Partition function of an Ising spin glass on a 3×3 cylinder

Spins σ = ±1 on sites a to i have H = −ΣJσσ′ over 15 bonds.
J = 1: ad, bc, bh, cf, ci, de, dg, gh, hi
J = −1: ab, ag, be, ef, eh, fi
Bound ln Z at kT = 2.

Bounds are rounded outwards (lower ones down, upper ones up), and the gaps between them come from the printed numbers.

As a trial state, keep only the tree ab, bc, be, bh, de, ef, gh, hi. Correlations multiply along it, with t = tanh(1/2) = 0.4621, so the other bonds' J⟨σσ⟩ are: ad via be, t³; ag via bh, t³; cf via be, t³; ci via bh, t³; dg via ebh, −t⁴; eh via b, t²; fi via ebh, −t⁴. Gibbs–Bogoliubov adds (t² + 4t³ − 2t⁴)/T to 9 ln 2 + 8 ln cosh(1/2), so ln Z ≥ 7.457. Retuning the tree's correlations gives 7.666, with be moving most, to −0.78.

If a random tree contains each bond with probability ρ, then H is the mean of tree models with couplings J/ρ, and convexity bounds ln Z from above. With the two trees
ab, ag, be, cf, de, ef, gh, hi
ad, bc, bh, ci, dg, eh, fi, gh
equally likely, ln Z ≤ 9 ln 2 + 7 ln cosh(1) + ln cosh(1/2) ≤ 9.395. Over all 1,728 spanning trees, ρ is the effective resistance: 4/9 on be, bh, eh; 19/36 on ad, ag, cf, ci, dg, fi; 7/12 on ab, bc, de, ef, gh, hi. That gives 9.350.

Any n sites can hold Σρ ≤ n − 1, and within that limit the best ρ evens out |J|/ρ. The densest part is the whole graph, with Σ|J| = 15 for eight tree bonds. So ln Z ≤ 9 ln 2 + 8 ln cosh(15/16) ≤ 9.335, whatever the signs.

Splitting Z by the relative signs of some spins merges them into one, which feels the sum of their fields. Each line bounds one branch's ln Z with its own best ρ, after any constant ΣJσσ′/T among the merged spins.
d = h: field a + b + 2g + i; 8 ln 2 + 3 ln cosh(1) + 4 ln cosh(7/8) ≤ 8.215
d = −h: field a − b + 2e − i; 8 ln 2 + 6 ln cosh(1) + ln cosh(1/2) ≤ 8.268
d = h = a: field g + i; 1/2 + 7 ln 2 + 4 ln cosh(3/4) + 2 ln cosh(1/2) ≤ 6.626
d = h = −a: field 2b + 3g + i; −1/2 + 7 ln 2 + ln cosh(3/2) + ln cosh(1) + 4 ln cosh(7/8) ≤ 7.010
d = −h = a: field −2b + 2e − g − i; 1/2 + 7 ln 2 + 2 ln cosh(5/4) + 3 ln cosh(1) + ln cosh(1/2) ≤ 8.045
d = −h = −a: field 2e + g − i; −1/2 + 7 ln 2 + ln cosh(1) + 4 ln cosh(7/8) + ln cosh(1/2) ≤ 6.275
d = h = a = f: field c − e + g; 1/2 + 6 ln 2 + 3 ln cosh(2/3) + 2 ln cosh(1/2) ≤ 5.522
d = h = a = −f: field −c + e + g + 2i; 1/2 + 6 ln 2 + 2 ln cosh(1) + 2 ln cosh(3/4) + ln cosh(1/2) ≤ 6.164
d = h = −a = f: field 2b + c − e + 3g; −1/2 + 6 ln 2 + ln cosh(3/2) + 3 ln cosh(1) + ln cosh(1/2) ≤ 5.936
d = h = −a = −f: field 2b − c + e + 3g + 2i; −1/2 + 6 ln 2 + ln cosh(3/2) + 3 ln cosh(7/6) + ln cosh(1) ≤ 6.647
d = −h = a = f: field −2b + c + e − g − 2i; 1/2 + 6 ln 2 + 3 ln cosh(7/6) + ln cosh(1) + ln cosh(1/2) ≤ 6.911
d = −h = a = −f: field −2b − c + 3e − g; 1/2 + 6 ln 2 + 2 ln cosh(3/2) + ln cosh(1) + 2 ln cosh(1/2) ≤ 7.044
d = −h = −a = f: field c + e + g − 2i; −1/2 + 6 ln 2 + 2 ln cosh(1) + 2 ln cosh(3/4) + ln cosh(1/2) ≤ 5.164
d = −h = −a = −f: field −c + 3e + g; −1/2 + 6 ln 2 + ln cosh(3/2) + 2 ln cosh(3/4) + 2 ln cosh(1/2) ≤ 5.272
The table sums Z over these branches and those of further splits, giving each its own retuned tree for the lower bound. The spins are picked greedily for the upper bound, in an untimed search. Gaps are relative to ln Z − 9 ln 2, which by enumeration is 1.764.
spins merged | ln Z ≥ | ln Z ≤ | gap | time
dh | 7.817 | 8.935 | 63% | 0.07 s
dha | 7.866 | 8.615 | 42% | 0.1 s
dhaf | 7.958 | 8.388 | 24% | 0.2 s
dhafb | 7.997 | 8.086 | 5.0% | 0.1 s
dhafbc | 8.001 | 8.002 | 0.057% | 0.05 s

Of three rings of 3 bonds, adg and cfi are frustrated; of six rings of 4 bonds, dehg and efih are frustrated. Enumeration gives the levels −11 (×2), −9 (×8), −7 (×20), −5 (×40), … and ln Z = 8.002. Bethe's choice ρ = 1 gives 8.040, which the bounds already show to be too high. At other temperatures, without branching, ln Z is bounded as follows.
T | tree ≥ | exact | reweighted ≤
8 | 6.30 | 6.35 | 6.46
4 | 6.52 | 6.69 | 7.09
1 | 12.16 | 12.28 | 15.88
1/2 | 22.76 | 22.77 | 30.70